Bounds from concavity in the spinless t–V model on the Shastry–Sutherland lattice at n = 1/2

Spinless fermions move on an infinite two-dimensional lattice with sites A, B, C and D in each cell. Each cell's bonds, with the far end's cell offset in brackets, are of two types:
  α (sides): A–B, A–C, B–D, C–D, B–A(1,0), D–C(1,0), C–A(0,1), D–B(0,1)
  β (dimers): A–D, B–C(1,−1)
Each site has five bonds.

  H = Σ_bonds [−t T_ij + V q_i q_j],

with T_ij = c†_i c_j + h.c. and q_i = n_i − ½. Here t = 1 and V = 2. There are n = 1/2 fermions per site, or 2 per cell, and e is the ground-state energy per site. What do energy bounds at other values of V prove about w = ⟨∂H/∂V⟩ per site, in any ground state at V = 2?

Bounds on e and w are rounded outwards (lower ones down, upper ones up). Gaps come from the printed numbers.

Here w = 2⟨q_i q_j on α bonds⟩ + 0.5⟨q_i q_j on β bonds⟩, averaged over equivalent terms. The ground state at V = 2 is a trial state at any other V, so e(V) ≤ e(2) + (V − 2)w. A lower bound at a larger V therefore limits w from below, and one at a smaller V from above.

Lower bounds come from Anderson's argument. In a symmetry-averaged state equivalent terms have equal means, so one cell of H − μ Σ q_i has the same mean as any cluster operator h with the same total coefficient for each type of term. That mean is at least the lowest level of h over all particle numbers. All sites are equivalent. The coefficients are optimized on the sites A00 B00 C00 D00 B01 C10, and then on B00 D00 B01 A10 B10 C10 D10 A11 B11 C11 D11 C20 A21, in 8 s a point. Sites are named by position, so B10 is site B of cell (1,0). Upper bounds are from mean-field states or strips in matrix-product states of bond dimension up to 64. The gap between the two is given relative to the energy that the upper bound gains over uncorrelated sites, filled at random. These have energy 0.

At V = 2, with sites numbered from 1 as listed, the coefficients on six sites, at μ = 0.57, round to
  h = −0.78(T_12 + T_13)/2 − 4.4(T_24 + T_34)/2 − 2.82(T_45 + T_46)/2 − 1.96 T_14 − 0.04 T_56 + 1.52(q_1 q_2 + q_1 q_3)/2 + 5.17(q_2 q_4 + q_3 q_4)/2 + 9.31(q_4 q_5 + q_4 q_6)/2 + 1.92 q_1 q_4 + 2.08 q_5 q_6 − 0.71 q_1 − 0.4(q_2 + q_3)/2 − 0.81 q_4 − 0.36(q_5 + q_6)/2.
With 0, 1, 2, … fermions the lowest levels are about 6.14, −4.98, −5.708, −5.710, −5.708, −5.705, 3.86. The proved minimum gives e ≥ −5.7099/4 ≥ −1.428.

At V = 4, the coefficients on six sites, at μ = 0.52, round to
  h = −0.5(T_12 + T_13)/2 − 5.36(T_24 + T_34)/2 − 2.14(T_45 + T_46)/2 − 2.05 T_14 + 0.05 T_56 + 0.58(q_1 q_2 + q_1 q_3)/2 + 4.73(q_2 q_4 + q_3 q_4)/2 + 26.69(q_4 q_5 + q_4 q_6)/2 − 0.18 q_1 q_4 + 8.18 q_5 q_6 − 0.44 q_1 − 0.8(q_2 + q_3)/2 − 0.73 q_4 − 0.11(q_5 + q_6)/2.
The levels are about 11.04, −6.79, −7.490, −7.488, −7.493, −7.489, 8.96. The proved minimum gives e ≥ −7.4929/4 ≥ −1.874. A separate certificate, not shown, has less rounded coefficients, and its own minimum over all particle numbers gives −1.873.

The table's other lower bounds, including all those on 13 sites, come from separate certificates that are not shown. Unless stated otherwise, what follows uses the better lower bound in each row.
V | lower bound, 6 sites | lower bound, 13 sites | upper bound | gap
0 | −1.119 | −1.001 | – | –
0.5 | −1.185 | −1.060 | – | –
1 | −1.258 | −1.130 | −1.033 | 9.4%
1.5 | −1.339 | −1.209 | – | –
2 | −1.428 | −1.298 | −1.162 | 12%
3 | −1.631 | −1.508 | – | –
4 | −1.873 | −1.776 | −1.733 | 2.5%
6 | −2.474 | −2.426 | – | –
8 | −3.158 | −3.130 | – | –

The chords from V = 2 are:
  to 0: w ≤ (−1.162 + 1.001)/2 ≤ −0.080
  to 0.5: w ≤ (−1.162 + 1.060)/1.5 ≤ −0.068
  to 1: w ≤ (−1.162 + 1.130) ≤ −0.032
  to 1.5: w ≤ (−1.162 + 1.209)/0.5 ≤ 0.094
  to 3: w ≥ (−1.508 + 1.162) ≥ −0.346
  to 4: w ≥ (−1.776 + 1.162)/2 ≥ −0.307
  to 6: w ≥ (−2.426 + 1.162)/4 ≥ −0.316
  to 8: w ≥ (−3.130 + 1.162)/6 ≥ −0.328
So −0.307 ≤ w ≤ −0.080, from V = 4 and 0. The trial state has −0.220 (uncertified). With six sites the range is −0.328 to −0.021. The short chord to 3 is not the best, and over so small a step the gap 0.136 amounts to 0.14 in w.

At V = 1 the best chords go to 3 and 0: w ≥ (−1.508 + 1.033)/2 ≥ −0.238 and w ≤ (−1.033 + 1.001) ≤ −0.032, against −0.091 in the trial state.
At V = 4 the best chords go to 6 and 3: w ≥ (−2.426 + 1.733)/2 ≥ −0.347 and w ≤ (−1.733 + 1.508) ≤ −0.225, against −0.323 in the trial state.
These two ranges overlap, so they do not prove that w changes at all. Concavity also fills in the table: e(2.5) is at least the average of −1.298 and −1.508, so at least −1.403, and at most −1.162 + 0.5 × (−0.080) ≤ −1.202.